Slowest relaxation of a stirred mixture of 3 species

N particles react by
2A ⇌ 2B, k = 1 forward, 1 back
A + C ⇌ B + C, k = 2 forward, 2 back
2B ⇌ 2C, k = 9 forward, 1 back
at rates k·nn′/N, or k·n(n − 1)/N for like reactants. Bound the master equation's least nonzero decay rate Δ, over all compositions, as N → ∞.

All bounds are rounded outwards (lower ones down, upper ones up). The percentage width comes from the printed bounds.

Write dp/dt = −Hp/N. Detailed balance holds at A:B:C = 1:1:3, so H is similar to a sum of positive terms hᵢⱼ, one for each pair of particles. Two particles: H = [[2,−2,0], [−2,20,−2], [0,−18,2]] on AA,BB,CC; H = [[2,−2], [−2,2]] on AC,BC; and H = 0 on any other pair. So a pair term has norm 22.

Upper bounds. The fractions obey a′ = −2a² − 2ac + 2b² + 2bc, b′ = 2a² + 2ac − 20b² − 2bc + 2c², c′ = 18b² − 2c². Near an equilibrium, linear observables are eigenfunctions up to an error of order 1/√N, so each nonzero eigenvalue x of the linearized dynamics is at least Δ. Its matrix is minus the Jacobian. For example, by composition A:B:C,
1:1:3 has [[10,−10,0], [−10,46,−12], [0,−36,12]]/5, x(5x² − 68x + 120) = 0, so Δ ≤ (34 − 2√139)/5 ≤ 2.0841.

Lower bounds. H² sums products of pair terms that coincide (≥ 0), share one particle (T) or are disjoint (R ≥ 0). If T + tR ≥ κH for n particles and some fixed t, averaging over the n-subsets of N particles gives T + tR(n − 3)/(N − 3) ≥ κH(N − 2)/(n − 2). For large N the left side is at most H², so Δ ≥ κ/(n − 2). For n = 3, κ is the least generalized eigenvalue away from the zero mode. On the classes of connected states on which H acts:
AAA,AAB,ABB,ACC,BBB,BCC: H = [[6,0,−2,0,0,0], [0,2,0,0,−6,0], [−6,0,20,−2,0,0], [0,0,−18,6,0,−4], [0,−2,0,0,60,−2], [0,0,0,−4,−54,6]], T = [[24,0,−8,0,0,0], [0,8,0,0,−240,8], [−24,0,8,−8,0,8], [0,0,−72,32,216,−32], [0,−80,0,8,2400,−88], [0,72,72,−32,−2376,104]], κ(κ − 4)(κ³ − 44κ² + 144κ + 352) = 0, κ = −1.617
AAC,ABC,BBC,CCC: H = [[6,−2,−2,0], [−4,4,−4,0], [−2,−2,24,−6], [0,0,−18,6]], T = [[24,−8,−8,0], [−16,16,−88,24], [−8,−44,240,−48], [0,36,−144,24]], (κ − 4)(κ² − 8κ − 38) = 0, κ = 4 − 3√6
That proves nothing.
For n = 4, t = 1, κ is the least generalized eigenvalue away from the zero mode. On the classes of connected states on which H acts:
the 9 states connected to AAAA: κ = −1.166
AAAC,AABC,ABBC,ACCC,BBBC,BCCC: H = [[12,−2,−2,0,0,0], [−6,8,−4,0,−6,0], [−6,−4,26,−6,−6,0], [0,0,−18,12,0,−6], [0,−2,−2,0,66,−6], [0,0,0,−6,−54,12]], T + R = [[120,−24,−24,0,24,0], [−72,72,−96,24,−288,24], [−72,−96,360,−96,−504,72], [0,72,−288,144,432,−120], [24,−96,−168,48,3360,−336], [0,72,216,−120,−3024,360]], (κ − 8)(33κ⁴ − 2564κ³ + 49776κ² − 278848κ + 33024) = 0, κ = 0.1210
That proves nothing.

Lower bounds on Δ as n grows. Knabe's version uses only the n-particle gap ε and the pair term's norm, and the other columns are κ/(n − 2):
n | largest matrix | gap ε of H ≥ | Knabe (ε − 22)/(n − 2) | t = 0 | t = 1 | t = 100 | seconds
3 | 6 | 1.851 | none | fails (≈ −3.3) | fails (≈ −3.3) | fails (≈ −3.3) | 0.02
4 | 9 | 5.012 | none | fails (≈ −1.7) | fails (≈ −0.58) | 1.31 | 0.02
5 | 12 | 7.73 | none | fails (≈ −0.47) | 0.599 | 1.984 | 0.02
7 | 20 | 12.14 | none | 0.585 | 1.40 | 2.069 | 0.02
10 | 36 | 18.46 | none | 1.20 | 1.71 | 2.0775 | 0.03
15 | 72 | 28.9 | 0.530 | 1.57 | 1.87 | 2.0803 | 0.06
25 | 182 | 49.76 | 1.20 | 1.80 | 1.97 | 2.0820 | 0.3

So 2.0820 ≤ Δ ≤ 2.0841, a width of 0.10% of the upper bound. A worst state (uncertified) at n = 25, t = 100 has mean composition 22:19:59%, against 20:20:60% for the best equilibrium above.